Temple's bound for H₇⁶⁺ as a piece of the simple cubic lattice

Nuclei 1–7, each of charge 1, are fixed at (0,0,0), (0,1,1), (1,0,0), (1,0,1), (1,1,1), (2,0,0) and (2,1,1), in units of 2. An electron in ℝ³, at distances r₁, …, r₇ from them, has H = −½Δ − 1/r₁ − … − 1/r₇ in atomic units. We enclose its ground energy E from a trial function's mean ⟨H⟩ and variance σ².

Bounds are rounded outwards (lower ones down, upper ones up), and gaps come from the printed numbers. Each basis's ⟨H⟩ and Eckart's numerator are rounded up, and ρ and Eckart's denominator down.

The point group C₂v makes the sites within {1,2,6,7} and {3,5} equivalent. The distances, which the sums use unrounded, are
site | to 1 | to 2 | to 3 | to 4 | to 5 | to 6 | to 7 | others' charge/distance, summed | ⟨H⟩ in its 1s orbital
1 | 0 | 2.83 | 2 | 2.83 | 3.46 | 4 | 4.90 | 1.95 | −2.41
3 | 2 | 3.46 | 0 | 2 | 2.83 | 2 | 3.46 | 2.43 | −2.84
4 | 2.83 | 2.83 | 2 | 0 | 2 | 2.83 | 2.83 | 2.41 | −2.84

The ground state has no node, so the group leaves it unchanged, and all trial functions below are invariant too. If ρ is at most the next level of that symmetry, then ⟨(H−E)(H−ρ)⟩ ≥ 0, so E ≥ ⟨H⟩ − σ²/(ρ − ⟨H⟩) once ⟨H⟩ < ρ. Birman–Schwinger with N Sturmian shells on each of the 7 sites and a bounded tail certifies these floors under the first three such levels:
N | lowest | second | third | time
2 | −4.60 | −4.50 | −4.45 | 20 ms
4 | −3.29 | −2.70 | −2.54 | 20 ms
6 | −3.22 | −2.50 | −2.23 | 60 ms
8 | −3.21 | −2.47 | −2.19 | 0.1 s
12 | −3.196 | −2.460 | −2.172 | 2.4 s
So take ρ = −2.46.

As a first trial function u, add up
2e^(−0.6rᵢ²) + e^(−4rᵢ²) for i = 1,2,6,7;
9e^(−0.6rᵢ²) + 5e^(−4rᵢ²) for i = 3,5;
10e^(−0.6r₄²) + 5e^(−4r₄²).
With T = −½Δ and V = T − H, normalized u has ⟨T⟩ = 0.651, ⟨V⟩ = 3.764, ‖Tu‖² = 1.386, 2⟨Tu,Vu⟩ = 6.672 and ⟨V²⟩ = 15.450. So ⟨H⟩ is in [−3.114, −3.113] and σ² = ‖Hu‖² − ⟨H⟩² ≈ 1.386 − 6.672 + 15.450 − 9.692, from unrounded integrals, is at most 0.472, which gives E ≥ −3.114 − 0.472/0.653 ≥ −3.84.

Now give each site Gaussians with exponents 0.03×2.5ʲ, j = 0–31 for s, 1–10 for p, 1–6 for d and 2–4 for f, and keep their combinations of that symmetry; the interval integrals take 12 s. Temple uses the Ritz vector, and Lehmann's bound is Temple's maximized over the basis, which grows in j or in angular momentum, whichever gives the smaller σ². The split is the percentage of σ² within 0.1 of a site, from 0.1 to 1, and beyond 1 (uncertified).
basis | size | ⟨H⟩ | σ² ≤ | split | Temple | Lehmann | its gap/(−E)
s, j≤3 | 12 | −3.086 | 0.541 | 30/50/20 | −3.96 | −3.88 | 25%
s, j≤6 | 21 | −3.129 | 0.353 | 60/21/19 | −3.66 | −3.59 | 14%
s, j≤10 | 33 | −3.131 | 0.160 | 31/26/43 | −3.37 | −3.35 | 6.9%
sp, j≤10 | 93 | −3.1908 | 0.0508 | 85/4/11 | −3.261 | −3.257 | 2.1%
sp, j≤15 | 108 | −3.1908 | 0.0121 | 38/16/46 | −3.208 | −3.206 | 0.48%
spd, j≤15 | 168 | −3.19292 | 0.00471 | 95/2/3 | −3.1994 | −3.1992 | 0.20%
spd, j≤20 | 183 | −3.192926 | 0.000708 | 65/12/23 | −3.19390 | −3.19382 | 0.028%
spd, j≤25 | 198 | −3.192926 | 0.000305 | 19/27/54 | −3.19335 | −3.19327 | 0.011%
spdf, j≤25 | 237 | −3.1929562 | 7.25×10⁻⁵ | 67/16/17 | −3.193056 | −3.193047 | 0.0028%
spdf, j≤31 | 255 | −3.1929562 | 2.96×10⁻⁵ | 19/40/41 | −3.192997 | −3.192989 | 0.0010%
In the last row Temple's bound is 2.96×10⁻⁵/0.733 ≈ 4.0×10⁻⁵ under ⟨H⟩, and beats the Sturmian floor −3.196.

Raising the top exponent from 27940 to 2.7×10⁶ divides σ² by 6.7 and lifts Temple's bound by 0.0055, while the unrounded ⟨H⟩ moves by 6×10⁻⁹. A missing cusp costs variance in proportion to (charge × ψ)² at the site. The best ψ has |ψ| = 0.10 at {1,2,6,7}, |ψ| = 0.34 at {3,5} and |ψ| = 0.38 at {4}, which, counting every site, predicts shares of 9%, 56% and 35% (rounded to total 100%); within 0.1 of the sites, the row spd, j≤15 has 11%, 54% and 35%.

Leaving out some of the 255 functions moves the two unrounded bounds as follows:
left out | ⟨H⟩ rises by | Lehmann falls by
j>10 | 5.6×10⁻⁶ | 0.055
exponents up to 0.075 | 1.8×10⁻⁷ | 9.1×10⁻⁷
p | 0.0016 | 0.013
d | 0.0013 | 0.0046
f | 3.0×10⁻⁵ | 0.00022
those on {1,2,6,7} | 0.0057 | 0.0050
those on {3,5} | 0.026 | 0.043
those on {4} | 0.011 | 0.0068

The second level's floor from N = 2, −4.50, is under E itself and can't serve as ρ. With ρ = −2.7 from N = 4, Temple's last gap would be 6.0×10⁻⁵ in place of 4.0×10⁻⁵. Ignoring symmetry, ρ couldn't exceed the first excited level, about −2.761 (uncertified), which would widen the gap at least 1.6-fold. Lehmann's method with two levels under ρ = −2.18 gives E ≥ −3.192980. Its floor for the second level of this symmetry, with the second Ritz value, puts that level in [−2.45529, −2.45503], which is [0.73766, 0.73795] above E. By Eckart's inequality, at most (⟨H⟩ − E)/(ρ − E) ≤ 2.4×10⁻⁵/0.732 ≤ 3.3×10⁻⁵ of the last Ritz vector's squared norm lies outside the true state. Altogether −3.19298 ≤ E ≤ −3.1929562.